Is there a gap in a qubit chain with the moves 0011 ↔ 1010 and 0111 ↔ 1011?

Each site of an infinite chain has the states |0⟩, |1⟩, and H = Σhᵢ, where hᵢ acts on 4 consecutive sites as P₁ + P₂ + P₃, with orthogonal projectors on
P₁: 2|0011⟩ − |1010⟩
P₂: 3|0111⟩ − |1011⟩
P₃: |1101⟩
Bound Δ, the infimum of the positive spectrum over all finite defects and domain walls between zero-energy states.

All bounds are rounded outwards (lower ones down, upper ones up). The factor after “at least” comes from the printed bounds, and is rounded down.

The moves conserve the count N(1). Up to period 3, the repeating patterns on which no term acts are 0, 1 and 001.

Upper bounds. H maps a finite defect in such patterns only to other shapes and positions of it, and any positive level among these is at least Δ. A search of hundreds of defects for low levels gave these examples:
- …111 01 000… and …111 0011 000… form a closed class, which stays in place. On it 5H = [[6,−2], [−2,4]]. Here the lowest level is (5 − √5)/5 ≤ 0.5528.
- …000 1101 000…, …000 10011 000… and …000 101001 000… form a closed class, which stays in place. On it 5H = [[10,−2,−2], [−2,4,0], [−2,0,1]]. Here the lowest level is at most 0.1040, a root of 25x³ − 75x² + 46x − 4.
- …000 111001 000…, …000 1011001 000…, …000 10101001 000…, …000 10001101 000… and …000 100010011 000… form a closed class, which stays in place. On it 10H = [[17,−3,−4,0,0], [−3,1,0,0,0], [−4,0,4,−4,0], [0,0,−4,20,−4], [0,0,0,−4,8]]. Here the lowest level is at most 0.02018.
- …000 1110000111 000… reaches 154 shapes. Keeping 3, 10, 40, 154 of them, always adding the narrowest neighbour (widths up to 10, 12, 12, 15), and minimizing ⟨H²⟩/⟨H⟩, which ignores zero modes, gives Δ ≤ 1.88, 0.165, 0.119, 0.00794.

On 5 sites, h₁+h₂ splits the strings on which it acts into connected classes:
00011 01010 (and 2 more with this spectrum): [[4,−2], [−2,1]]/5, eigenvalues 0, 1
00111 01011 10101: [[17,−3,−4], [−3,1,0], [−4,0,2]]/10, characteristic polynomial x(25x² − 50x + 7), eigenvalues 0, (5 − 3√2)/5, (5 + 3√2)/5
01101 (and 1 more with this spectrum): 1
01111 10111 11011: [[9,−3,0], [−3,10,−3], [0,−3,11]]/10, characteristic polynomial (x − 1)(100x² − 200x + 81), eigenvalues (10 − √19)/10, 1, (10 + √19)/10
10011 11010: [[4,−2], [−2,6]]/5, characteristic polynomial 5x² − 10x + 4, eigenvalues (5 − √5)/5, (5 + √5)/5

On 7 sites, h₁+h₂+h₃+h₄ has these lowest classes:
0001101 0101001: [[9,−2], [−2,1]]/5, characteristic polynomial 5x² − 10x + 1, eigenvalues (5 − 2√5)/5, (5 + 2√5)/5
0001110 0010110 0100011 0101010 (and 1 more with this spectrum): [[17,−3,0,−4], [−3,1,0,0], [0,0,8,−4], [−4,0,−4,4]]/10, characteristic polynomial x(x − 1)(25x² − 50x + 6), eigenvalues 0, (5 − √19)/5, 1, (5 + √19)/5
the 10 strings connected to 0001111: eigenvalues 0.127, 0.583, 0.694, 0.860, …
0010011 0011010 1010010: [[4,−2,0], [−2,10,−2], [0,−2,1]]/5, characteristic polynomial 25x³ − 75x² + 46x − 4, eigenvalues 0.104, 0.701, 2.19
0011101 0101101 1000111 1001011 1010101: [[27,−3,0,0,−4], [−3,11,0,0,0], [0,0,17,−3,−4], [0,0,−3,1,0], [−4,0,−4,0,4]]/10, characteristic polynomial 625x⁵ − 3750x⁴ + 7325x³ − 5200x² + 984x − 20, eigenvalues 0.0230, 0.253, 1.05, 1.85, …
0011110 0101110 0110110 1001110 1010110 1100011 1101010: [[17,−3,0,0,−4,0,0], [−3,10,−3,0,0,0,0], [0,−3,11,0,0,0,0], [0,0,0,17,−3,0,−4], [−4,0,0,−3,3,0,0], [0,0,0,0,0,8,−4], [0,0,0,−4,0,−4,14]]/10, eigenvalues 0.127, 0.573, 0.705, 1.29, …

Lower bounds. Let εₘ be the least nonzero level of m consecutive terms with open ends. Terms more than 3 apart commute, so their products are ≥ 0, and ‖h‖ ≤ 1. Squaring the block and adding its translates, as Knabe did, then gives Δ ≥ (mεₘ − 3²)/(m − 3), which no length below makes positive. A semidefinite program also looks for a γ for which H² − γH splits into positive m-term pieces and positive distant products, so Δ ≥ γ.
m | largest matrix | εₘ ≥ | in the class of | unknowns in the program | γ | seconds
4 | 10 | 0.0230 | 0011101 | 66 | fails (≈ −0.36) | 0.05
5 | 22 | 0.0202 | 00111001 | 238 | fails (≈ −0.36) | 0.09
6 | 42 | 0.0201 | 001110010 | 867 | fails (≈ −0.069) | 0.4
7 | 81 | 0.0201 | 0001110010 | 3282 | fails (≈ −0.053) | 6
8 | 177 | 0.0185 | 00001111100 | – | not run | 0.1

So Δ ≤ 0.00794, and none of these lower bounds is positive. The level ε₈ exceeds Δ by a factor of at least 2.3.